Order of two Bloch levels at M in a hexagonal lattice with space group P3̄1c

A particle in the infinite continuum has H = −∇² + V, with

V = −0.4 C₁ − 0.6 C₂ + 0.2 C₃
C₁ = [sin x − sin y − sin(x − y)] sin z
C₂ = cos 2z
C₃ = cos(2x − y − 2z) + cos(x − 2y + 2z) + cos(x + y + 2z)

The coordinates are the phases bᵢ·r of the cell's reciprocal basis, so ∇² = ∂x² + ∂x∂y + ∂y² + 0.5∂z², with energies in units of ħ²b₁²/2m. Reciprocal vectors G = (h, j, l) have integer entries, and |G|² = h² + hj + j² + 0.5l².

At Bloch vector k = (1/2, 0, 0), sector A is even under (x, y, z) → (−x, −x + y, z + π) and (−x, −y, −z). Sector B is odd under (−x, −x + y, z + π) and (−x, −y, −z). Bound their lowest levels, E_A and E_B, and Δ = E_B − E_A.

Bounds are rounded outwards (lower ones down, upper ones up), and each term in a sum's upper bound is rounded up. Percentages, and bounds on Δ for this V, come from the printed numbers.

Term by term V ≥ −(0.4×3 + 0.6×1 + 0.2×3) = −2.4, and subdividing the cell proves V ≥ v = −1.06.

Sector A has symmetrized waves of kinetic energy 0.25, 0.75, 0.75, …, of which nine are needed.

function | kinetic energy t | mean square
f₁ = cos(x/2) | 0.25 | 1/2
f₂ = sin(x/2) sin z | 0.75 | 1/4
f₃ = cos(3x/2 − y + z) − cos(x/2 + y − z) | 2.25 | 1
f₄ = cos(3x/2 − y − z) − cos(x/2 + y + z) | 2.25 | 1
f₅ = cos(x/2) cos 2z | 2.25 | 1/4
f₆ = sin(3x/2) sin z | 2.75 | 1/4
f₇ = cos(3x/2 − y − 2z) + cos(x/2 + y + 2z) | 3.75 | 1
f₈ = cos(3x/2 − 2y + 2z) + cos(x/2 − 2y + 2z) | 5.25 | 1
f₉ = cos(5x/2 − y − 2z) + cos(3x/2 + y + 2z) | 6.75 | 1

C₁f₁ = (1/2) f₂ + (1/4) f₃ − (1/4) f₄ + (1/2) f₆
C₂f₁ = f₅
C₃f₁ = (1/2) f₇ + (1/2) f₈ + (1/2) f₉
Vf₁ = −0.2 f₂ − 0.1 f₃ + 0.1 f₄ − 0.6 f₅ − 0.2 f₆ + 0.1 f₇ + 0.1 f₈ + 0.1 f₉

So f₁ has energy θ = 0.25, and squared couplings (after normalization) w₂ = 0.2²/2 = 0.02, w₃ = 0.1²×2 = 0.02, w₄ = 0.1²×2 = 0.02, w₅ = 0.6²/2 = 0.18, w₆ = 0.2²/2 = 0.02, w₇ = 0.1²×2 = 0.02, w₈ = 0.1²×2 = 0.02 and w₉ = 0.1²×2 = 0.02. W = V − v is nonnegative with mean 1.06 in f₁, so Cauchy–Schwarz gives W ≥ |Wf₁⟩⟨Wf₁|/⟨f₁, Wf₁⟩ (Aronszajn). This rank-one term lifts the lowest level of −∇² + v from −0.81 to at least E, for any E between that and the next level, −0.31, at which Σ w/(t + v − E) ≤ 1.06²/(E + 0.81) − 1.06. At E = −0.33 the left side is 0.02/0.02 + 0.22/1.52 + 0.02/2.02 + 0.02/3.02 + 0.02/4.52 + 0.02/6.02 ≤ 1.000 + 0.145 + 0.010 + 0.007 + 0.005 + 0.004 = 1.171 and the right is at least 1.28, so E_A ≥ −0.33. V averages 0 in f₅, so f₁ + u f₅ has energy (0.25 − 0.6 u + 1.125 u²)/(1 + 0.5 u²), and u = 0.29 gives E_A ≤ 0.17.

Sector B starts at t = 0.25, 0.75, 1.25, …, of which eleven are needed.

function | t | mean square
g₁ = sin(x/2) | 0.25 | 1/2
g₂ = cos(x/2) sin z | 0.75 | 1/4
g₃ = sin(x/2 − y + z) | 1.25 | 1/2
g₄ = sin(x/2 − y − z) | 1.25 | 1/2
g₅ = sin(3x/2 − y + z) − sin(x/2 + y − z) | 2.25 | 1
g₆ = sin(3x/2 − y − z) − sin(x/2 + y + z) | 2.25 | 1
g₇ = sin(x/2) cos 2z | 2.25 | 1/4
g₈ = cos(3x/2) sin z | 2.75 | 1/4
g₉ = sin(3x/2 − y − 2z) + sin(x/2 + y + 2z) | 3.75 | 1
g₁₀ = sin(3x/2 − 2y + 2z) − sin(x/2 − 2y + 2z) | 5.25 | 1
g₁₁ = sin(5x/2 − y − 2z) + sin(3x/2 + y + 2z) | 6.75 | 1

C₁g₁ = (1/2) g₂ − (1/2) g₃ + (1/2) g₄ + (1/4) g₅ − (1/4) g₆ − (1/2) g₈
C₂g₁ = g₇
C₃g₁ = −(1/2) g₉ + (1/2) g₁₀ + (1/2) g₁₁
Vg₁ = −0.2 g₂ + 0.2 g₃ − 0.2 g₄ − 0.1 g₅ + 0.1 g₆ − 0.6 g₇ + 0.2 g₈ − 0.1 g₉ + 0.1 g₁₀ + 0.1 g₁₁

Here θ = 0.25, and w₂ = 0.2²/2 = 0.02, w₃ = 0.2² = 0.04, w₄ = 0.2² = 0.04, w₅ = 0.1²×2 = 0.02, w₆ = 0.1²×2 = 0.02, w₇ = 0.6²/2 = 0.18, w₈ = 0.2²/2 = 0.02, w₉ = 0.1²×2 = 0.02, w₁₀ = 0.1²×2 = 0.02 and w₁₁ = 0.1²×2 = 0.02. Now W has mean 1.06, and E = −0.34 lies between −0.81 and −0.31. The sum is 0.02/0.03 + 0.08/0.53 + 0.22/1.53 + 0.02/2.03 + 0.02/3.03 + 0.02/4.53 + 0.02/6.03 ≤ 0.667 + 0.151 + 0.144 + 0.010 + 0.007 + 0.005 + 0.004 = 0.988, against 1.06²/0.47 − 1.06 ≥ 1.33, so E_B ≥ −0.34. V averages 0 in g₇, so g₁ + u g₇ has energy (0.25 − 0.6 u + 1.125 u²)/(1 + 0.5 u²), and u = 0.29 gives E_B ≤ 0.17.

So far −0.51 ≤ Δ ≤ 0.5, which leaves the order open. Now let P project on a sector's n functions of least kinetic energy, listed above or not. Ritz's upper bound ignores the rest. Schur's lower bound keeps the couplings to them, but lowers V to −1.06 among them. Aronszajn's lowers W = V + 1.06 ≥ 0 to WP(PWP)⁻¹PW, and also bounds the second level, which Temple's inequality needs.

sector | n | Ritz (upper) | Schur | Aronszajn | Temple | (upper − best lower)/splitting | time
A | 1 | 0.25 | −0.36 | −0.33 | no bound | 1438% | 5 ms
A | 3 | 0.23 | 0.00 | 0.04 | −1.15 | 471% | 5 ms
A | 8 | 0.129 | 0.098 | 0.100 | −0.126 | 72% | 5 ms
A | 19 | 0.1159 | 0.1055 | 0.1059 | −0.0148 | 25% | 7 ms
A | 43 | 0.10769 | 0.10731 | 0.10732 | 0.09885 | 0.92% | 13 ms
A | 97 | 0.1073578 | 0.1073537 | 0.1073538 | 0.1071883 | 0.0099% | 34 ms
A | 222 | 0.10735404 | 0.10735401 | 0.10735401 | 0.10735280 | 7.4×10⁻⁵% | 0.1 s
B | 1 | 0.25 | −0.38 | −0.34 | no bound | 1463% | 4 ms
B | 4 | 0.17 | −0.02 | 0.01 | −0.47 | 397% | 4 ms
B | 9 | 0.093 | 0.056 | 0.058 | −0.053 | 87% | 5 ms
B | 25 | 0.0713 | 0.0662 | 0.0664 | 0.0333 | 12% | 8 ms
B | 57 | 0.06718 | 0.06699 | 0.06700 | 0.06470 | 0.45% | 15 ms
B | 128 | 0.0670196 | 0.0670175 | 0.0670176 | 0.0669727 | 0.0050% | 50 ms
B | 246 | 0.06701771 | 0.06701769 | 0.06701768 | 0.06701726 | 5.0×10⁻⁵% | 0.2 s

Hence −0.04033635 ≤ Δ ≤ −0.04033630, and B is lower. Among all the levels at this k (uncertified), E_A is band 2 and E_B is band 1.

First-order perturbation theory gives Δ = 0, missing the splitting. Second order gives 0.25 − 0.02/0.5 − 0.22/2 − 0.02/2.5 − 0.02/3.5 − 0.02/5 − 0.02/6.5 ≈ 0.0792 for A, which is provably too low, by about 70% of |Δ|. For B it gives 0.25 − 0.02/0.5 − 0.08/1 − 0.22/2 − 0.02/2.5 − 0.02/3.5 − 0.02/5 − 0.02/6.5 ≈ −0.0008, which is provably too low, by about 168% of |Δ|.

By Hellmann–Feynman, ⟨C⟩ is a level's slope in that term's amplitude. Every term has mean 0 in f₁ and g₁. The means in the converged states are uncertified, and the last column is proved.

term | mean in state A | in state B | Δ without the term
C₁ | 0.26 | 0.43 | [−0.000001, 0.000001]
C₂ | 0.22 | 0.18 | [−0.0554, −0.0553]
C₃ | −0.15 | −0.16 | [−0.0381, −0.0380]